Weighted clusters for the spin-1/2 Heisenberg model in a field on the maple-leaf lattice with the short diagonals of its hexagons, J = (1, 1, 1, 1), h = 1

Spins 1/2 sit on the infinite maple-leaf lattice with the short diagonals of its hexagons. Its 2D cell has six sites (A1 to A6), and A2(0,1) is A2 shifted by (0,1) cells. Each cell's 21 bonds form four symmetry classes:
class 1, J₁ = 1: A1–A2(0,1), A1–A5(−1,0), A2–A5(−1,−1), A3–A4(0,1), A3–A6(1,1), A4–A6(1,0) (making triangles)
class 2, J₂ = 1: A1–A4(−1,0), A2–A3(0,−1), A5–A6(1,1) (making dimers)
class 3, J₃ = 1: A1–A3, A1–A6, A2–A4, A2–A6, A3–A5, A4–A5 (making hexagons)
class 4, J₄ = 1: A1–A2, A1–A5, A2–A5, A3–A4, A3–A6, A4–A6 (short diagonals, making triangles)
H = Σ J Sᵢ·Sⱼ − h Σ Sᶻᵢ counts each bond once, with h = 1 and ħ = 1. Bound the ground-state energy per site, e.

Bounds are rounded outwards (lower ones down, upper ones up). Gaps and percentages come from the printed numbers.

Let c₁, c₂, c₃, c₄ be the means of ⟨S·S⟩ over each class and m that of ⟨Sᶻ⟩ over the sites. Then e = c₁ + 0.5 c₂ + c₃ + c₄ − m. Let each bond take the field (1/7)|J| from each end. One bond splits by its total Sᶻ, with levels −0.75, 0.25, 3/28, 11/28. Term by term, e ≥ −(7/2) × 0.75 = −2.6250.

Any state bounds e from above. These repeat a unit along the given cell vectors, perhaps with commuting or disjoint gates on top, so that interval arithmetic can evaluate them on the infinite lattice.
optimized unit | repeated by | e ≤
24 unentangled spins | (2,0) (0,2) | −0.4450
24 spins with 84 commuting gates exp(−iθSᶻSᶻ), one a bond, in local axes | (2,0) (0,2) | −0.5636
one 16-site and one 8-site cluster | (2,0) (0,2) | −0.5575
one 16-site and one 8-site cluster joined by six 4-site gates | (2,0) (0,2) | −0.5865

For Anderson's cluster bound, spread one cell's total couplings, 6 for c₁, 3 for c₂, 6 for c₃, 6 for c₄ and −6 for m, over the matching terms in a cluster, to make an operator W. Averaged over its symmetry copies, ⟨W⟩ = 6e in the ground state, so e ≥ λ/6 for its lowest eigenvalue λ. The weights can be tuned, and other terms added with weights that cancel over equivalent places, since neither changes that average. These are six of 50 clusters tried with tuned weights, each the best trade-off of bound and simplicity in its size range, except V, picked as a weaker contrast:
I, A1 with five of its seven neighbours: A1, A3, A6, A2, A5, A2(0,1)
II, A1 with its seven neighbours: A1, A4(−1,0), A5(−1,0), A2(0,1), A3, A6, A2, A5
III, A1 with its seven neighbours and two further sites: A1, A4(−1,0), A5(−1,0), A2(0,1), A3, A6, A2, A5, A4, A6(1,1)
IV, a square with eight of its twelve neighbours: A1, A2, A4, A3, A5, A6, A1(1,0), A4(−1,0), A2(0,1), A3(0,−1), A5(−1,0), A6(1,0)
V, a class-4 triangle with nine of its twelve neighbours: A1, A2, A5, A3, A4, A6, A3(0,−1), A4(−1,0), A6(1,1), A1(1,0), A2(0,1), A5(−1,−1)
VI, a square with ten of its twelve neighbours: A1, A2, A4, A3, A5, A6, A1(1,0), A4(−1,0), A2(0,1), A3(0,−1), A5(−1,0), A6(1,0), A5(−1,−1), A6(1,1)

The table has certified lower bounds on e, with the number of free weights in brackets. The gap is from a row's best bound to the best trial state's energy, relative to that energy's magnitude, 0.5865.
cluster | sites | bonds by class | equal weights | tuned weights | added pair terms | added three-site terms | gap | seconds
I | 6 | 1+1+4+4 | −1.3035 | −0.9236 (11) | −0.9205 (25) | −0.9097 (51) | 55% | 0.4
II | 8 | 4+2+5+4 | −0.9126 | −0.7240 (18) | −0.7191 (48) | −0.7086 (116) | 21% | 2
III | 10 | 5+3+7+6 | −0.8570 | −0.7170 (26) | −0.7073 (84) | not run | 21% | 4
IV | 12 | 8+4+8+6 | −0.8145 | −0.7029 (14) | −0.6966 (48) | −0.6882 (164) | 17% | 29
V | 12 | 6+6+6+6 | −0.8599 | −0.8593 (1) | none free | none free | 47% | 2
VI | 14 | 10+6+8+6 | −0.8495 | −0.6957 (17) | −0.6860 (73) | not run | 17% | 33
On VI, tuned weights close 58% of the gap from −0.8495 and added pair terms 3.7%. The 10 sites of III beat the 12 of V by 0.152.

Number the sites of V from 1 to 12. Each row's terms share its weight evenly.
for | terms | equal weight | mean in a ground state of that W | tuned weight
c₁ | 1–11, 2–12, 3–10, 4–9, 5–7, 6–8 | 6 | −0.487 | 6
c₂ | 1–8, 2–7, 3–9, 4–11, 5–10, 6–12 | 3 | 0.020 | 3
c₃ | 1–4, 1–6, 2–5, 2–6, 3–4, 3–5 | 6 | −0.139 | 6
c₄ | 1–2, 1–3, 2–3, 4–5, 4–6, 5–6 | 6 | −0.161 | 6
m | 1, 2, 3, 4, 5, 6 | −3 | −0.007 | −3.02
m | 7, 8, 9, 10, 11, 12 | −3 | 0.173 | −2.98
Equal weights let m be −0.007 on site 1 but 0.173 on the equivalent site 7. Tuning gives these two terms the weights −0.503 and −0.497, and both means become 0.001 in a mixture of the tuned W's lowest states. For total Sᶻ = −1, 0, 1, 2, 3, W's lowest levels are −4.1630, −5.1556, −5.1558, −5.1028, −4.8773, and no other sector goes below the least of them. With these rounded weights, interval Cholesky factorization proves W ≥ −5.1558, so e ≥ −0.8593.

The best lower bound is the table's entry for VI with added pair terms, whose certificate isn't printed. So −0.6860 ≤ e ≤ −0.5865, which is 0.1415 to 0.2410 below the unentangled state's −0.4450.
uncertified mean | optimum of cluster VI | best trial state | difference × coefficient in e
c₁ | −0.1919 | −0.1259 | 0.0660
c₂ | −0.1557 | −0.1089 | 0.0234
c₃ | −0.1489 | −0.1616 | −0.0127
c₄ | −0.1862 | −0.1620 | 0.0242
m | 0.0811 | 0.0825 | −0.0014
The last column adds up to 0.0995, which is cluster VI's gap.

Retuning cluster IV, without added terms, at other values of h gives these bounds, beside some of its uncertified means:
h | e ≥ | m
0.25 | −0.6637 | 0.02
0.5 | −0.6710 | 0.04
0.75 | −0.6838 | 0.07
1.25 | −0.7277 | 0.11
1.5 | −0.7555 | 0.11
2 | −0.8211 | 0.16
Used as a trial state at another h, the original ground state has energy e + (−m)(h − 1), which can't be below that row's bound. Since e ≤ −0.5865, h = 2 gives m ≤ (−0.8211 + 0.5865)/(−1) ≤ 0.235 and h = 0.25 gives m ≥ (−0.6637 + 0.5865)/0.75 ≥ −0.103.